A waveguide of width 5 with three bulges

x | 0 | 1 | 3 | 6 | 8 | 9 | 11 | 17 | 20 | 23
ceiling | 5 | 6 | 2 | 5 | 4 | 1 | 4 | 1 | 2 | 0
floor | 0 | 1 | −1 | −1 | −2 | −4 | −3 | −4 | −5 | −5

Two hard walls run straight between these heights, and level beyond them. Bound the eigenvalues λₙ of −∇² below the continuum.

Bounds are rounded outwards (lower ones down, upper ones up), and all levels with the potential V are rounded down. Gaps and percentages come from the printed numbers.

The continuum's edge is π²/25 = 0.3947842. A cross-section of width w costs at least V = π²/w², so the lowest level of −f″ + Vf is a lower bound. Trial states f(x) times the local transverse ground state instead see W = V + (π²(a² + ab + b²)/3 + (a − b)²/4)/w², where a and b are the floor's and ceiling's slopes. So every level of −f″ + Wf is an upper bound (Born–Huang).

x | w | a, b | Ww²
0 to 1 | 5 | 1, 1 | 2π² = 19.74
1 to 3 | 5 to 3 | −1, −2 | 10π²/3 + 1/4 = 33.15
3 to 6 | 3 to 6 | 0, 1 | 4π²/3 + 1/4 = 13.41
6 to 8 | 6 | −1/2, −1/2 | 5π²/4 = 12.34
8 to 9 | 6 to 5 | −2, −3 | 22π²/3 + 1/4 = 72.63
9 to 11 | 5 to 7 | 1/2, 3/2 | 25π²/12 + 1/4 = 20.81
11 to 17 | 7 to 5 | −1/6, −1/2 | 121π²/108 + 1/36 = 11.09
17 to 20 | 5 to 7 | −1/3, 1/3 | 28π²/27 + 1/9 = 10.35
20 to 23 | 7 to 5 | 0, −2/3 | 31π²/27 + 1/9 = 11.44

At the energy edge − κ², the solution that decays on the left starts with f′/f = κ. By Sturm, a level lies lower exactly if f has a node or ends with f′/f < −κ. In unit steps, integrate with each step's least V at κ = 0.35, and with its largest W at κ = 0.13. The integration carries unrounded values.

to x | w there | least V | f′/f | largest W | f′/f
1 | 5 | 0.395 | 0.350 | 0.790 | 0.442
2 | 4 | 0.395 | 0.350 | 2.072 | 1.210
3 | 3 | 0.617 | 0.502 | 3.683 | 1.799
4 | 4 | 0.617 | 0.559 | 1.490 | 1.123
5 | 5 | 0.395 | 0.440 | 0.838 | 0.771
6 | 6 | 0.274 | 0.307 | 0.536 | 0.532
7 | 6 | 0.274 | 0.236 | 0.343 | 0.323
8 | 6 | 0.274 | 0.193 | 0.343 | 0.216
9 | 5 | 0.274 | 0.163 | 2.905 | 1.492
10 | 6 | 0.274 | 0.142 | 0.832 | 0.821
11 | 7 | 0.201 | 0.061 | 0.578 | 0.570
12 | 20/3 | 0.201 | −0.011 | 0.249 | 0.273
13 | 19/3 | 0.222 | −0.063 | 0.276 | 0.131
14 | 6 | 0.246 | −0.096 | 0.308 | 0.052
15 | 17/3 | 0.274 | −0.104 | 0.345 | 0.018
16 | 16/3 | 0.307 | −0.077 | 0.390 | 0.030
17 | 5 | 0.347 | −0.004 | 0.443 | 0.091
18 | 17/3 | 0.307 | 0.030 | 0.414 | 0.116
19 | 19/3 | 0.246 | 0.004 | 0.322 | 0.053
20 | 7 | 0.201 | −0.069 | 0.258 | −0.068
21 | 19/3 | 0.201 | −0.152 | 0.285 | −0.176
22 | 17/3 | 0.246 | −0.210 | 0.356 | −0.240
23 | 5 | 0.307 | −0.222 | 0.458 | −0.212

The first ends above −0.35 with no node, so no level is below 0.2722. The second ends below −0.13, so λ₁ ≤ 0.3779. These and finer steps give these levels, where with V only the first is a bound:

step | levels with V | with W
1 | 0.2739, 0.3231 | 0.3745
1/4 | 0.2913, 0.3415 | 0.3534
1/32 | 0.2967, 0.3472 | 0.3475

Cutting off a lead 1.5 widths down with a Robin wall of coefficient κ leaves a tail that costs at least its threshold minus κ². So λₙ is at least the smaller of that and the cut region's n-th level, which finite elements bound by Lehmann–Goerisch. The same functions, with tails that decay at the rate κ, give upper bounds. Binding is the edge minus the upper bound.

n | κ | lower | upper | binding/edge | gap/binding
1 | 0.2438 | 0.335291 | 0.335310 | 15.1% | 0.032%
2 | 0.03483 | 0.39345 | 0.39356 | 0.31% | 9.0%

Neumann cuts at x = 0 and 23 leave level 3 at or above 0.5754, so exactly two levels lie below the edge. Of the binding energy of λ₁, in steps of 1/32, V gives 165%, and W gives 80%.